A screened interlayer exciton in a magnetic field

For layers 1 apart with screening length r₀ = 1, the attraction is modelled as v = ∫₀^∞ e^(−t) dt/√(r² + 1 + t²). In excitonic units the relative motion in the continuum plane has H = −½∇² + V, with V = −v + 0.00125r² for equal masses and zero pseudomomentum in a field B = 0.1. Enclose E, the lowest level with angular momentum m = 3.

Bounds are rounded outwards (lower ones down, upper ones up), and coefficients so as to lower each tangent and raise the parabola. Gaps and percentages come from the printed numbers.

On radial functions, with measure r dr, H = −½(d²/dr² + (1/r)d/dr) + 4.5/r² + V. Near 0, v ≈ 0.7546, and far out v ≈ 1/r − 1.5/r³. Since V ≥ −1/r, the Coulomb level with no nodes, n = 7/2, gives E ≥ −1²/(2·3.5²) = −2/49. V is convex in 1/r, so it lies above its tangent at r = 7, 0.1766 − 1.781/r. Hence E ≥ 0.1766 − 1.781²/(2·3.5²) ≥ 0.0471. V is concave in r², so it lies below the parabola −0.1853 + 0.002237r² that touches at r = 7.8. Its frequency is ω = √0.004474, so E ≤ −0.1853 + 4ω ≤ 0.0823.

The positive function ψ = r³ (r + 53)^(148.4) exp(−2.98r) has
  Hψ/ψ = V − 4.4402 + 0.63/r + 452.032/(r + 53) − 10937.08/(r + 53)².
Interval arithmetic shows that this exceeds 0.066 everywhere, so by Barta's theorem E does too.
Some values, each from the unrounded v:
r | r·v | V | tangent | parabola | Hψ/ψ
0.2 | 0.149 | −0.744 | −8.73 | −0.185 | 2.60
0.7 | 0.456 | −0.651 | −2.37 | −0.184 | 0.433
2 | 0.802 | −0.396 | −0.714 | −0.176 | 0.0820
4 | 0.928 | −0.212 | −0.269 | −0.150 | 0.0693
6 | 0.964 | −0.116 | −0.120 | −0.105 | 0.0688
7 | 0.973 | −0.0777 | −0.0778 | −0.0757 | 0.0679
10 | 0.986 | 0.0264 | −0.00150 | 0.0384 | 0.0687
20 | 0.996 | 0.450 | 0.0876 | 0.710 | 0.181
40 | 0.999 | 1.98 | 0.132 | 3.39 | 1.15

Temple's E ≥ ⟨H⟩ − variance/(ρ − ⟨H⟩) needs a floor ρ under all but one level of m = 3. The tangent at r = 8.6, with n = 9/2, gives 0.2733 − 2.537²/(2·4.5²) ≥ 0.1143. Counting nodes in a staircase below V gives ρ = 0.176. The trial φ = r³ (1 + 0.66r)exp(−0.66r) has Hφ = r³ (1.7424 − 0.143748r)exp(−0.66r) + Vφ, so ⟨H⟩ ≈ 0.14520 − 0.14724 + 0.07365 = 0.07161, the first term being kinetic, with variance 7.58e-4. Subtracting 7.58e-4/0.104 gives E ≥ 0.0643.

Lehmann's and Ritz's bounds from r³ (1 + αr)exp(−αr), with a geometric sequence of α chosen afresh in each row. The moments (uncertified) are Ritz's, and the variance is that of the mixture with the highest Temple bound. Gaps are relative to the last ⟨v⟩.
functions | first α | ratio | ⟨r⟩ | ⟨v⟩ | variance | lower | upper | gap/⟨v⟩ | seconds, given the α
1 | 0.66 | – | 7.30 | 0.147 | 7.6e-4 | 0.0643 | 0.0717 | 0.052 | 0.006
2 | 0.75 | 1.2 | 7.31 | 0.144 | 2.9e-4 | 0.0672 | 0.0695 | 0.016 | 0.007
3 | 0.54 | 1.2 | 7.37 | 0.143 | 1.2e-4 | 0.06819 | 0.06903 | 0.0059 | 0.009
5 | 0.6 | 1.2 | 7.34 | 0.143 | 5.5e-5 | 0.06862 | 0.06880 | 0.0013 | 0.01
8 | 0.7 | 1.2 | 7.34 | 0.143 | 1.7e-6 | 0.068726 | 0.068740 | 9.8e-5 | 0.02
12 | 0.3 | 1.2 | 7.34 | 0.143 | 5.8e-8 | 0.06873721 | 0.06873773 | 3.6e-6 | 0.03
17 | 0.4 | 1.2 | 7.34 | 0.143 | 2.4e-8 | 0.06873749 | 0.06873770 | 1.5e-6 | 0.03

So 0.06873749 ≤ E ≤ 0.06873770. Half of the variance comes from r < 6.0 with one function, and from r < 11 with 17. Relative to ⟨v⟩, the earlier lower bounds fall short of the best upper one by 77% (Coulomb), 15% (tangent) and 1.9% (Barta).

Varying r₀:
r₀ | tangent | parabola | lower | upper
0.35 | 0.0448 | 0.0806 | 0.06584 | 0.06585
0.7 | 0.0458 | 0.0814 | 0.06718 | 0.06719
1 | 0.0471 | 0.0823 | 0.06873 | 0.06874
1.4 | 0.049 | 0.0838 | 0.07111 | 0.07112
2.8 | 0.0566 | 0.0901 | 0.08006 | 0.08007